The low levels of He₂H₇¹⁰⁺ as a piece of the square lattice

Nuclei 1–9, of charges 1, 2, 1, 1, 1, 1, 1, 1, 2, are fixed in the xy plane at (0,1), (1,0), (1,1), (1,2), (2,0), (2,2), (2,3), (3,1) and (3,2), in units of 0.8. An electron in ℝ³, at distances r₁, …, r₉ from them, has H = −½Δ − 1/r₁ − 2/r₂ − 1/r₃ − … − 1/r₈ − 2/r₉ in atomic units. Which levels lie below −5.61125, and in what order?

Bounds are rounded outwards (lower ones down, upper ones up). Gaps come from the printed bounds.

The point group C₂v makes the sites within {1,7}, {2,9}, {3,6} and {5,8} equivalent. Its 4 symmetry sectors are named here by a function that belongs to each, about the centroid, (s) being the invariant one. The second level of (s) is called 2(s). One s orbital on each of the 9 sites spans 5×(s) and 4×(x+y), and the 27 p orbitals span 9×(s), 5×(z), 9×(x+y) and 4×(z(x+y)).

The table gives the distances Rᵢⱼ and, from their unrounded values, the potential of the other charges Zⱼ and ⟨H⟩ (rounded up) in each nucleus's own 1s orbital.
site | to 1,7 | to 2,9 | to 3,6 | to 4 | to 5,8 | Σ Zⱼ/Rᵢⱼ | 1s energy
1 | 2.26 | 1.13, 2.53 | 0.8, 1.79 | 1.13 | 1.79, 2.4 | 6.67 | −5.99
2 | 1.13, 2.53 | 2.26 | 0.8, 1.79 | 1.6 | 0.8, 1.79 | 6.41 | −8.10
3 | 0.8, 1.79 | 0.8, 1.79 | 1.13 | 0.8 | 1.13, 1.6 | 9.07 | −7.16
4 | 1.13 (×2) | 1.6 (×2) | 0.8 (×2) | – | 1.79 (×2) | 7.89 | −6.73
5 | 1.79, 2.4 | 0.8, 1.79 | 1.13, 1.6 | 1.79 | 1.13 | 7.55 | −6.49

By Birman–Schwinger, the levels below −(3.35)²/2 are as many as the eigenvalues above 3.35 of Σ ZᵢPᵢₙ/n, where Zᵢ is site i's charge and Pᵢₙ projects on its shell n of Sturmians (hydrogen orbitals with exponent 3.35) in the inner product of −½Δ + 5.61125. Past shell N, replacing 1/n by 0 can only lower that count, and by 1/(N+1) only raise it. The larger count is finite once 11/(N+1) < 3.35, from N = 3 on. Interval arithmetic gives these numbers of levels in each sector, and of states in all:
N | (s) | (z) | (x+y) | others | states | time
2 | ≥1 | ≥0 | ≥0 | ≥0 | ≥1 | 7 ms
3 | 1–6 | 0–1 | 1–4 | 0–1 | 2–12 | 20 ms
4 | 2–4 | 0–1 | 1–2 | 0 | 3–7 | 30 ms
6 | 3 | 1 | 2 | 0 | 6 | 90 ms
So exactly 6 states, not counting spin, lie below −5.61125.

Moving the exponent from 3.35 until a count changes encloses each level E.
level | N=4 (0.1 s) | N=6 (0.2 s) | N=10 (2.8 s) | functions | last gap/(−E)
1(s) | [−9.62, −8.45] | [−9.35, −9.14] | [−9.302, −9.271] | 1005 | 0.3%
2(s) | [−7.84, −6.14] | [−7.44, −7.13] | [−7.360, −7.315] | 1005 | 0.6%
3(s) | [−6.99, −4.53] | [−6.55, −6.03] | [−6.430, −6.359] | 1005 | 1%
1(z) | [−6.09, −5.27] | [−5.976, −5.893] | [−5.9641, −5.9591] | 755 | 0.08%
1(x+y) | [−9.12, −6.86] | [−8.62, −8.17] | [−8.515, −8.446] | 975 | 0.8%
2(x+y) | [−6.75, −4.14] | [−6.23, −5.73] | [−6.129, −6.078] | 975 | 0.8%
Of 11 pairs of levels in different sectors, these columns order 4, 9 and 11. N = 10 proves 1(s) < 1(x+y) < 2(s) < 3(s) < 2(x+y) < 1(z).

The first excitation, to 1(x+y), costs between 0.756 and 0.856.

With all lengths times 2, N = 10 gives 1(s) in [−5.49, −5.27], 1(x+y) in [−5.45, −5.17], 2(s) in [−4.83, −4.65], 3(s) in [−4.252, −4.169], 2(x+y) in [−4.38, −4.21] and 1(z) in [−3.703, −3.688]. These enclosures don't show that any pair changes order.